An electron in a nanocrystal of cubic symmetry with 32 facets

In nm, the crystal is cut out by x + y + z ≤ 6 and 3x + y + z ≤ 15, with their images under every permutation and sign change of x, y and z. Bound the lowest eigenvalue λ of the continuum −∇² with hard walls, and the confinement energy 38.1λ/m meV for an effective mass of m = 0.2 electron masses.

Bounds are rounded outwards (lower ones down, upper ones up). Gaps, percentages and energies in meV come from the printed bounds.

facet | copies | corners | area | distance from (0, 0, 0) | copies×area/distance
x + y + z = 6 | 8 | (9/2, 0, 3/2), (9/2, 3/2, 0), (3/2, 9/2, 0), (0, 9/2, 3/2), (0, 3/2, 9/2), (3/2, 0, 9/2) | 117√3/8 | 2√3 | 117/2
3x + y + z = 15 | 24 | (5, 0, 0), (9/2, 3/2, 0), (9/2, 0, 3/2) | 3√11/8 | 15√11/11 | 33/5

The volume is 234 + 45 = 279, and a ball of that volume has a lower level (Faber–Krahn), so λ ≥ 0.6006. A trial state that is constant on scaled copies of the surface gives λ ≤ π²Σ(area/distance)/(3×volume) ≈ π²×65.100/(3×279.00), at most 0.7677.

The section at height z or −z has the area S = 66 − 16z − 2z²/3 for 0 ≤ z ≤ 3/2, 72 − 24z + 2z² for 3/2 ≤ z ≤ 9/2 and 450 − 180z + 18z² for 9/2 ≤ z ≤ 5. By Faber–Krahn in the plane it costs at least V = (2.4048255…)²π/S, so the lowest level of −f″ + Vf is a lower bound. With each slab's least V, integrate −f″ + Vf = 0.545f downwards from f(5) = 0:

down to z | largest S | V ≥ | −f′/f
4.75 | 1.125 | 16.1 | 5.22
4.5 | 4.500 | 4.03 | 2.72
4.25 | 6.125 | 2.96 | 2.00
4 | 8.000 | 2.27 | 1.63
3.75 | 10.13 | 1.79 | 1.38
3.5 | 12.50 | 1.45 | 1.20
3.25 | 15.13 | 1.20 | 1.05
3 | 18.00 | 1.00 | 0.923
2.75 | 21.125 | 0.860 | 0.814
2.5 | 24.50 | 0.741 | 0.718
2.25 | 28.13 | 0.645 | 0.630
2 | 32.00 | 0.567 | 0.549
1.75 | 36.13 | 0.502 | 0.473
1.5 | 40.50 | 0.448 | 0.401
1.25 | 44.96 | 0.404 | 0.332
1 | 49.33 | 0.368 | 0.266
0.75 | 53.63 | 0.338 | 0.201
0.5 | 57.83 | 0.314 | 0.136
0.25 | 61.96 | 0.293 | 0.070
0 | 66.00 | 0.275 | 0.0020

With no node and f still growing at the middle, λ ≥ 0.545. Among states even under x → −x, y → −y and z → −z, Liu's Crouzeix–Raviart bound (8448 faces) puts the first two levels above 0.625 and 1.69. Given the second, Lehmann–Goerisch turns each Ritz upper bound into a lower one, here with polynomials on 45 tetrahedra:

degree | functions | lower | upper | gap/upper | time
2 | 85 | 0.6536 | 0.6615 | 1.2% | 20 ms
3 | 258 | 0.65650 | 0.65680 | 0.046% | 30 ms
4 | 578 | 0.656611 | 0.656662 | 0.0078% | 60 ms
6 | 1839 | 0.6566338 | 0.6566420 | 0.0012% | 0.3 s

With 0.6566338 ≤ λ ≤ 0.6566420, the energy is 125.088 to 125.091 meV, of which Faber–Krahn proves 91% and the slices 83%. The lowest level that is odd under x → −x lies in [1.32194, 1.32221], by the same method, so it is 126.73 to 126.80 meV higher.